Casimir bounds for Ni₁₂ as a hexagonal prism

All 12 sites are Ni²⁺ (s = 1). H = Σ J Sᵢ·Sⱼ over 18 bonds (model values, cm⁻¹):
J = 20 on 1–2, 1–6, 2–3, 3–4, 4–5, 5–6, 7–8, 7–12, 8–9, 9–10, 10–11, 11–12
J = −8 on 1–7, 2–8, 3–9, 4–10, 5–11, 6–12
Bound E₀, the lowest of its 531,441 energies, by splitting H into solvable pieces.

Bounds are rounded outwards (lower ones down, upper ones up). Gaps, the slack and its shares come from the printed numbers.

If H is a sum of pieces, E₀ is at least the sum of their lowest eigenvalues. S(A) sums the spins on the sites A, so S(A)² = Σ s(s+1) + 2Σ Sᵢ·Sⱼ. Two such spins of sizes a and b, coupled to c (written a ⊗ b → c), have S(A)·S(B) = [c(c+1) − a(a+1) − b(b+1)]/2. Images are under the 24 symmetries generated by (2 6)(3 5)(8 12)(9 11), (1 2 3 4 5 6)(7 8 9 10 11 12) and (1 7)(2 8)(3 9)(4 10)(5 11)(6 12).

Minimizing each bond, E₀ ≥ −12×20×1×(1 + 1) − 6×8×1×1 = −528. That would need S₁·S(2,6) = −2×2 = −4, below its minimum −3.

A star is a site with some of its neighbours. A linear program shares the couplings among stars:
  10 S₁·S(2,6) ≥ −10×1×(2 + 1) = −30 [12 images]
  −8 S₁·S₇ ≥ −8×1×1 = −8; likewise S₂·S₈, S₃·S₉, S₄·S₁₀, S₅·S₁₁ and S₆·S₁₂
Pairs in several pieces get their full J: 2×10 = 20 on 1–2 (and pairs equivalent by symmetry). So E₀ ≥ −12×30 − 6×8 = −408. Bicliques such as S(1,8)·S(2,7) gain nothing.

Any state's mean energy bounds E₀ from above. A collinear state with 2, 4, 6, 8, 10, 12 down satisfies every bond and gives −12×20 − 6×8 = −288. In a coupled state Sᵢ acts as gᵢS(A) (projection theorem), with g = 1 at first. Joining A to B adds the energy K times the product S(A)·S(B), where K = Σ J gᵢgⱼ over the bonds between them:
  Align S(1,5) to 2: g = 1/2.
  Align S(2,4) to 2: g = 1/2.
  Align S(7,11) to 2: g = 1/2.
  Align S(8,10) to 2: g = 1/2.
  S(2,4) with S₃, 2 ⊗ 1 → 1: product (2 − 6 − 2)/2 = −3, K = 2×20×(1/2) = 20, energy −60; g scales by (6 − 3)/2 = 3/2 and −1/2.
  S(2,3,4) with S(8,10), 1 ⊗ 2 → 3: product (12 − 2 − 6)/2 = 2, K = −2×8×(1/2)×(3/4) = −6, energy −12; g scales by (2 + 2)/12 = 1/3 and 2/3.
  S(1,5) with S₆, 2 ⊗ 1 → 1: product (2 − 6 − 2)/2 = −3, K = 2×20×(1/2) = 20, energy −60; g scales by (6 − 3)/2 = 3/2 and −1/2.
  S(2,3,4,8,10) with S₉, 3 ⊗ 1 → 2: product (6 − 12 − 2)/2 = −4, K = −8×(−1/6) + 2×20×(1/3) = 44/3, energy −176/3; g scales by (12 − 4)/6 = 4/3 and −1/3.
  S(2,3,4,8,9,10) with S₁₂, 2 ⊗ 1 → 3: product (12 − 6 − 2)/2 = 2, K = 0, energy 0; g scales by (6 + 2)/12 = 2/3 and 1/3.
  S(1,5,6) with S(7,11), 1 ⊗ 2 → 3: product (12 − 2 − 6)/2 = 2, K = −2×8×(1/2)×(3/4) = −6, energy −12; g scales by (2 + 2)/12 = 1/3 and 2/3.
  S(1,5,6,7,11) with S(2,3,4,8,9,10,12), 3 ⊗ 3 → 0: product (0 − 12 − 12)/2 = −12, K = 2×20×(2/9)×(1/4) − 8×(−1/6)×(1/3) + 2×20×(8/27)×(1/3) + 2×20×(1/3)×(1/3) = 896/81, energy −3584/27.
So E₀ ≤ −2×60 − 2×12 − 176/3 − 3584/27 = −9056/27, with S = 0.

method | certified E₀ | relative gap to −369.58
18 bonds | ≥ −528.00 | 43%
+ 48 stars | ≥ −408.00 | 10%
+ 6 bicliques | ≥ −408.00 | 10%
+ mixtures of S(A)², S(B)², S(A)·S(B) on pairs, ≤ 6 connected sites, stars or bicliques (<0.1 s) | ≥ −408.00 | 10%
SDP, ⟨O†O⟩ ≥ 0 for O linear in the spins (7 moments, <0.1 s) | ≥ −576.01 | 56%
SDP, O quadratic (135 moments, 0.2 s) | ≥ −373.29 | 1.0%
collinear | ≤ −288.00 | 22%
coupled | ≤ −335.40 | 9.2%
matrix-product state (80 multiplets kept, S = 0, 1 s) | ≤ −369.58 | 0

Uncertified ⟨Sᵢ·Sⱼ⟩, averaged over images, in the matrix-product state (coupled state in brackets): −1.387 (−1.253) on 1–2, 0.766 (0.722) on 1–7. The last split's slack, −369.58 + 408 = 38.42, divides among its pieces by how far their means in that state (from unrounded correlations) exceed their minima:
piece | mean | minimum | share with images
10 S₁·S(2,6) | −27.73 | −30 | 71%
−8 S₁·S₇ | −6.13 | −8 | 29%